Closed-form bounds for terrylene in the Hubbard model

The molecule is C₃₀H₁₆, with the SMILES c1cc2cccc3c4ccc5c6cccc7cccc(c8ccc(c(c1)c23)c4c85)c76. Its 30 carbons, numbered in that order, have one π orbital each, and the 37 bonds are 1–2–…–26, 28–29, 1–26, 3–27, 7–27, 8–28, 11–29, 12–30, 16–30, 20–30, 21–29, 24–28 and 25–27. The Hamiltonian is H = −t Σ hᵢⱼ + U Σ nᵢ↑nᵢ↓, where hᵢⱼ = Σσ (c†ᵢσ cⱼσ + h.c.) hops along a bond. Here t = 1 and U = 1, so energies are in units of t.

We bracket E₀, the lowest energy of this finite lattice model with 30 π electrons, from the bond graph and its spectrum. Working figures are rounded, while bounds come from interval arithmetic.

Bounds are rounded outwards (lower ones down, upper ones up), and working figures to the nearest. Gaps and percentages come from the printed bounds.

The graph is bipartite, with the 15 atoms 1, 3, 5, 7, 9, 11, 13, 15, 17, 19, 21, 23, 25, 28 and 30 on one sublattice and 15 on the other, so by Lieb's theorem the ground state has spin 0. Its adjacency matrix A has no zero eigenvalues, and the eigenvalues are ±x, where y = x² solves y¹⁵ − 37y¹⁴ + 608y¹³ − … − 729 = 0. So x = 2.6614, 2.4550, 2.1299, 1.9419, 1.7709, 1.7171, 1.4970, 1.2703, 1.1361, 1 (three times), 0.8895, 0.7092 and 0.2411. Dropping the repulsion gives E₀ ≥ −2Σx ≥ −42.839.

At half filling the repulsion equals 0.5Σ(nᵢ − 1)². Give each atom all of its repulsion and half of each hop. Its d neighbours act as one orbital with hopping √d/2, so that star's lowest energy is 0.25 − √(0.0625 + d). With 16 of degree 2 and 14 of degree 3, E₀ ≥ −16×1.1862 − 14×1.5000 = −39.9792.

Langer and Mattis's bound splits H − 7.5 by spin, into two copies of Tσ + 0.25Σsᵢ(nᵢσ − ½), where Tσ is one spin's hopping and sᵢ = 2nᵢ,−σ − 1 = ±1 is conserved. With s the diagonal matrix of those signs, each is at least −½tr√(A² + 0.0625 − 0.25(As + sA)). Changing sign on one sublattice reverses only the last term, so by concavity it can be dropped:
E₀ ≥ 7.5 − tr√(A² + 0.0625) ≈ 7.5 − 2(2.6731 + 2.4677 + 2.1445 + 1.9579 + 1.7885 + 1.7352 + 1.5177 + 1.2947 + 1.1633 + 3×1.0308 + 0.9240 + 0.7520 + 0.3473) = −36.2166, and the certified bound is E₀ ≥ −36.217.

From above, the free determinant has double occupancy 1/4 on each atom, so E₀ ≤ 7.5 − 2Σx ≤ −35.338.

The free determinant Φ can also be mixed with Σ(nᵢ↑ − ½)(nᵢ↓ − ½)Φ. Φ's bond orders pᵢⱼ = (sign A)ᵢⱼ are 0.704 (1–2), 0.633 (1–26), 0.552 (2–3), 0.526 (3–27), 0.635 (6–7), 0.426 (7–8), 0.529 (7–27), 0.622 (8–9), 0.526 (8–28), 0.664 (9–10) and 0.534 (28–29) up to symmetry. Before rounding, they have Σp⁴ = 4.720 over all pairs and Σp³ = 7.579 over bonds. By Wick's theorem the new state has norm² v = (30 + 2×4.720)/16 = 2.465, and lies (42.839 + 2×7.579)/(4v) = 5.882 above Φ. This two-state mixture has about −35.339 + 2.941 − √(2.941² + v), and gives E₀ ≤ −35.731.

With the two-state mixture, −36.217 ≤ E₀ ≤ −35.731, a gap of 1.4% of that state's binding energy from separate atoms. Redoing the closed-form constructions at other U gives:

U | E₀ ≥ | ≤ free determinant | ≤ two-state mixture | gap to the best of these
0.25 | −41.022 | −40.963 | −40.989 | 0.081%
0.5 | −39.318 | −39.088 | −39.191 | 0.32%
2 | −31.035 | −27.838 | −29.200 | 6.3%
3 | −26.927 | −20.338 | −22.950 | 17%
4 | −23.637 | −12.838 | −16.832 | 40%